Branching on symmetry in a 2-RDM bound: 6 electrons in 5 orbitals of ketene with its C2–O bond stretched to 1.30 Å

Ketene (C₂H₂O, SMILES C=C=O, with its heavy atoms numbered from the left), with its C2–O bond stretched from 1.16 to 1.30 Å. It lies in the yz plane. Bond lengths in Å: C1–C2 1.29. We keep 6 electrons in 5 delocalized RHF/6-31G orbitals, named by their main parts, and freeze the other 16. Filled in the mean field: 1 = px(O) + πx(C1–C2), 2 = πy(C2–O), 3 = px(O) − πx(C1–C2). Empty: 4 = πy*(C2–O), 5 = πx*(C1–C2).

H = Σ h_pq E_pq + ½ Σ (pq|rs)(E_pq E_rs − δ_qr E_ps), where E_pq = a_p†a_q + b_p†b_q, and a and b annihilate up and down electrons. Our bounds are for this finite model, defined by these rounded integrals, with h_pq = h_qp, (pq|rs) = (qp|rs) = (rs|pq) and all others zero. All energies are in millihartree.
h11 = −2765, h22 = −2837, h33 = −2162, h44 = −2302, h55 = −1909, h13 = −358, h15 = −12, h24 = 261, h35 = −367
(11|11) = 523, (11|22) = 509, (11|33) = 394, (11|44) = 456, (11|55) = 399, (22|22) = 595, (22|33) = 364, (22|44) = 489, (22|55) = 360, (33|33) = 407, (33|44) = 384, (33|55) = 416, (44|44) = 554, (44|55) = 448, (55|55) = 493
(12|12) = 22, (13|13) = 138, (14|14) = 13, (15|15) = 77, (23|23) = 10, (24|24) = 143, (25|25) = 7, (34|34) = 9, (35|35) = 118, (45|45) = 17
(11|13) = 110, (11|15) = 12, (11|24) = −69, (11|35) = 106, (22|13) = 131, (22|15) = 22, (22|24) = −117, (22|35) = 114, (33|13) = −3, (33|15) = 15, (33|24) = −7, (33|35) = −11, (44|13) = 18, (44|15) = −48, (44|24) = 28, (44|35) = 86, (55|13) = −55, (55|15) = −47, (55|24) = 55, (55|35) = 5
(12|14) = −6, (12|23) = 11, (12|25) = 3, (12|34) = −11, (12|45) = −11, (13|15) = 58, (13|24) = −107, (13|35) = 73, (14|23) = −10, (14|25) = −9, (14|34) = −1, (14|45) = −6, (15|24) = −71, (15|35) = −30, (23|25) = 6, (23|34) = −3, (24|35) = −29, (25|34) = 1, (25|45) = 6, (34|45) = 9

We want a narrow window on the energy E of the lowest singlet. Does symmetry help more than further positivity conditions? The variational 2-RDM (two-electron reduced density matrix) lower bound, or bootstrap, is a semidefinite program. Its unknowns are the one- and two-body moments (expectation values), and it minimizes ⟨H⟩ under conditions that the true state meets. The moments that it finds, the minimizer, need not be those of any state. They can be taken real, and averaged over spin rotations and the changes of orbitals' signs that leave H unchanged. We start with the sum rules ⟨N⟩ = 6, ⟨E_pq N⟩ = 6⟨E_pq⟩ and ⟨S²⟩ = 0, and with ⟨O†O⟩ ≥ 0 for every O that removes two electrons (the P condition), adds two (Q) or moves one (G). Our plan from the start is to branch on a symmetry. In the first step we compare that with some cheap conditions, and then we set a target for the gap. At each later step we try further conditions, going on to larger ones, up to a limit, if none gains much. We shortlist them by their results, and from that list keep the cheapest that meets the target, or else the cheapest that gains at least three quarters as much as the best.

For orbital 1, say, α1 = a1†a1, β1 = b1†b1, α1′ = 1 − α1, n1 = E11, m1 = 2 − n1, S1 is its spin, and z1, s1 and d1 project on zero, single and double occupation. A configuration lists the number of electrons in each orbital. The upper bound comes from a trial state, here the lowest singlet eigenvector, at −9340.341. Its main configurations, with their weights rounded down, are 22200 92.6%, 22002 2.4%, 20220 2.1%, 11211 1.0%, 12102 0.39%, 21210 0.32%. Numbers are computed in floating point unless they are called proved. Proved bounds are rounded outwards. Unproved energies and gains can be off by 1 in their last digit, as we round them so that they add up. Working uses the printed numbers, an expectation value given without working uses the unrounded moments, and a 0 may be a small number rounded.

Step 1. P, Q and G give −9341.719, which leaves a gap of 1.378. We show a few of the moments, rounded, in units of 10⁻⁴. We mostly pick ones that differ a lot from the trial state's, or that a test below depends on.
moment | meaning | trial state | minimizer
n4 | electrons in πy*(C2–O) | 658 | 707
m2n4 | holes in πy(C2–O) times electrons in πy*(C2–O) | 1130 | 1203
m3n4 | holes in orbital 3 times electrons in πy*(C2–O) | 73 | 130
n4n5 | electrons in πy*(C2–O) times electrons in πx*(C1–C2) | 214 | 264
S1·S2 | spin correlation of orbital 1 and πy(C2–O) | −22 | −42
E42² | a pair from πy(C2–O) to πy*(C2–O) | −2909 | −2993
E51² | a pair from orbital 1 to πx*(C1–C2) | −1002 | −1180
Against the trial state, the minimizer changes the terms of H that move no electrons by +2.62. Among the others, it saves most on moving a pair from orbital 1 to πx*(C1–C2) (−1.37), then a pair from πy(C2–O) to πy*(C2–O) (−1.21), then a pair from orbital 3 to πx*(C1–C2) (−0.74).

To find the numbered tests, we scan thousands of simple inequalities at the minimizer, and pick a few that it breaks, favouring short ones with a large estimated gain. For contrast, we sometimes add one that it meets.

(1) X = α2′ + β5 − α4 takes integer values, so X(X − 1) ≥ 0.
⟨½X(X − 1)⟩ = ⟨α4 − α2′α4 + α2′β5 − α4β5⟩ = 353 − 339 + 55 − 75 = −6, which is impossible. The trial state gives 2.2.

Erdahl's T1 condition is ⟨O†O + OO†⟩ ≥ 0 for any sum O of products of three annihilators. The three-body terms cancel. T2 is like T1, but for products of a creator followed by two annihilators. Braces limit O to some orbitals. Three sets in braces give the orbitals for each of O's three factors. Doublet or quartet limits O to that spin. We can ask that a few orbitals have a positive reduced density matrix, with only the electron numbers and spins that the other orbitals can complete. Its higher moments are new unknowns, shared with any other condition on those orbitals.
A condition's cost is its number of Lagrange multipliers: one for an equation or inequality, and r(r + 1)/2 for each spin block with r rows, which makes 1000 for P, Q and G. Its least eigenvalue is that of its matrix at the current minimizer, in the moments' units, with a row for each distinct product of operators. Its gain is the rise in the bound when we add it and solve again. A density matrix has a row for each allowed state. Higher moments are chosen to make the least eigenvalue as large as possible, even where kept conditions share them.
To search for good orbitals for a type of condition, we estimate the gains of many choices, solve with up to three of the most promising, and list the best. Other candidates may just take the orbitals of a numbered test. In all we solve with 13 conditions, and list 6.
condition | cost | least eigenvalue | gain
(1) for every choice of orbitals | 30 | – | 0.026
quartet T2 on {1,3,5} | 45 | −7.5 | 0.054
T2 on {1,3,5}†{2}{2,4} | 51 | −12 | 0.124
density matrix of {2,4,5} | 91 | −0.82 | 0.080
T1 on {2}{1,4,5}{1,2,3,4,5} | 192 | −21 | 0.181
T1 on {1,3,4,5} | 220 | −14 | 0.152

Now consider symmetry. Every term of H changes the number of electrons in {2,4} by an even amount, so an eigenstate can be taken to have a definite parity there, which is that of the number of singly occupied orbitals.
{2,4} is even in the trial state, which requires −s2 + s4 = 0. The minimizer has ⟨−s2 + s4⟩ = −181 + 167 = −14, which shows that it mixes in the other parity.

We can add the density matrix of such a set with both parities, or branch: solve once with only its even states and once with only its odd ones, and take the lower of the two bounds.
orbitals | both parities | even | odd | gain
{2,4} | −9341.715 | −9341.523 | −9158.313 | 0.196
As planned, we branch on {2,4}, which gains more than the best of the conditions above, though we put a low cap on their cost. The density matrix with both parities already gives 0.004 of that gain. Adding all of T1 instead would gain 0.778 at a cost of 875. The odd branch is already above the trial state, so only the even one needs more work, and its gap is 1.182. We set a target of 0.3. From now on, a density matrix keeps only the states that can occur in that branch.

Step 2. The unit is now 10⁻⁵.
moment | meaning | trial state | minimizer
d4 | πy*(C2–O) doubly occupied | 2402 | 2651
z1 | orbital 1 empty | 282 | 441
m2n4 | holes in πy(C2–O) times electrons in πy*(C2–O) | 11298 | 11819
S2·S3 | spin correlation of πy(C2–O) and orbital 3 | 65 | 134
E51² | a pair from orbital 1 to πx*(C1–C2) | −10023 | −12190

(2) W = 5 S2·S4 − 3 S1·S4 vanishes unless πy*(C2–O) has an unpaired electron. If only orbital 2 has one too, W ≥ −15/4, and if only 1 has, W ≥ −¾. If both have, W is ½ in the quartet and −4 or 3 in the doublets. So W ≥ −4 s4.
⟨4 s4 + 5 S2·S4 − 3 S1·S4⟩ = 4(1619) + 5(−1191) − 3(246) = −217, which is impossible. The trial state gives 270. Mixing in 217/487 ≈ 45% of the trial state would repair it, so alone it can close at most that much of the gap.

(3) The spin of πy(C2–O) can couple to orbital 3 only while that holds one electron, and S2·S3 is −¾ in a singlet and ¼ in a triplet. So S2·S3 ≤ ¼ s3.
⟨¼ s3 − S2·S3⟩ = ¼(651) − 134 = 28.75, so it holds. The trial state gives 154.

(4) This tests the amplitude for moving two electrons from orbital 3 and πy*(C2–O) to πy(C2–O) and πx*(C1–C2) with the T1 operators u = a2b3a4, v = b1a2a4 and w = a2b2a5, writing (u,v) for ⟨u†v + vu†⟩.
(u,u) = ⟨α2β3α4 + α2′β3′α4′⟩ = ⟨α4 + α2′β3′ − α2′α4 − β3′α4⟩ = 3460 + 118 − 3352 − 246 = −20, which is already impossible
(v,v) = ⟨β1α2α4 + β1′α2′α4′⟩ = ⟨α4 + β1′α2′ − β1′α4 − α2′α4⟩ = 3460 + 445 − 499 − 3352 = 54
(w,w) = ⟨α2β2α5 + α2′β2′α5′⟩ = ⟨α5 + α2′β2′ − α2′α5 − β2′α5⟩ = 4103 + 2550 − 480 − 555 = 5618
(u,v) = ⟨b3†b1α2′ − b3†b1α4⟩ = −99 − (−92) = −7
(u,w) = ⟨a5†b2†b3a4⟩ = −457
(v,w) = ⟨−a5†b2†b1a4⟩ = −379
For O = 10u + 4v + w, (O,O) = 100(−20) + 16(54) + 5618 + 80(−7) + 20(−457) + 8(−379) = −8250, which is impossible. The trial state gives 2665.

We solve with 10 conditions, and list 6.
condition | cost | least eigenvalue | gain
(2) alone | 1 | – | 0.030
quartet T2 on {1,3,5} | 45 | −88 | 0.136
T1 on {2}{4,5}{1,2,3} | 65 | −110 | 0.121
density matrix of {1,2,3,5} | 151 | −31 | 0.588
T1 on {2}{1,4,5}{1,2,3,4,5} | 192 | −156 | 0.172
doublet T1 on {2,3}{4,5}{1,2,4} | 210 | −245 | 0.187
We keep the density matrix of {1,2,3,5}, and the gap falls to 0.594.

Step 3. The unit is now 10⁻⁴.
moment | meaning | trial state | minimizer
d4 | πy*(C2–O) doubly occupied | 240 | 251
m2 | holes in πy(C2–O) | 654 | 668
n4 | electrons in πy*(C2–O) | 658 | 675
E42² | a pair from πy(C2–O) to πy*(C2–O) | −2909 | −2965
E51² | a pair from orbital 1 to πx*(C1–C2) | −1002 | −1095

A triangle inequality says that the probabilities of an occupation pattern on three spin orbitals and of its opposite have a nonnegative sum.
We solve with 9 conditions, and list 5.
condition | cost | least eigenvalue | gain
quartet T2 on {1,2,3} | 45 | 2.8 | 0.000
doublet T1 on {4}{4,5}{1,2,3,4} | 55 | −0.67 | 0.005
density matrix of {1,2,4,5} | 154 | −1.2 | 0.318
T1 on {2,4}{4,5}{1,3,4} | 199 | −1.6 | 0.012
all triangle inequalities | 240 | 0.55 | 0.000
We keep the density matrix of {1,2,4,5}, and the gap falls to 0.276.

T2′ extends T2 by letting each of its two squares add its own single annihilators, on any of the same orbitals, to O.
That meets the target. Without branching, the same additions and the density matrix of {2,4} with both parities would leave 0.276. For comparison, the even branch would leave 0.551 with all of T1 at a cost of 875, or 0.019 with all of T2′ at a cost of 10455.

For the conditions that we kept, the Lagrange multipliers write H as a constant plus terms with nonnegative expectation values (a sum-of-squares certificate, too long to print). Rounding them and the trial state, checking in exact arithmetic and rounding the result outwards proves that the odd branch is at least −9158.314, and that −9340.617 ≤ E ≤ −9340.340.
Evaluating the certificate in the trial state shows where the remaining gap is, rounded so as to add up: 0.014 in P, 0.038 in Q, 0.180 in G, 0.021 in the density matrix of {1,2,3,5} and 0.023 in the density matrix of {1,2,4,5}. The other condition has under 0.001.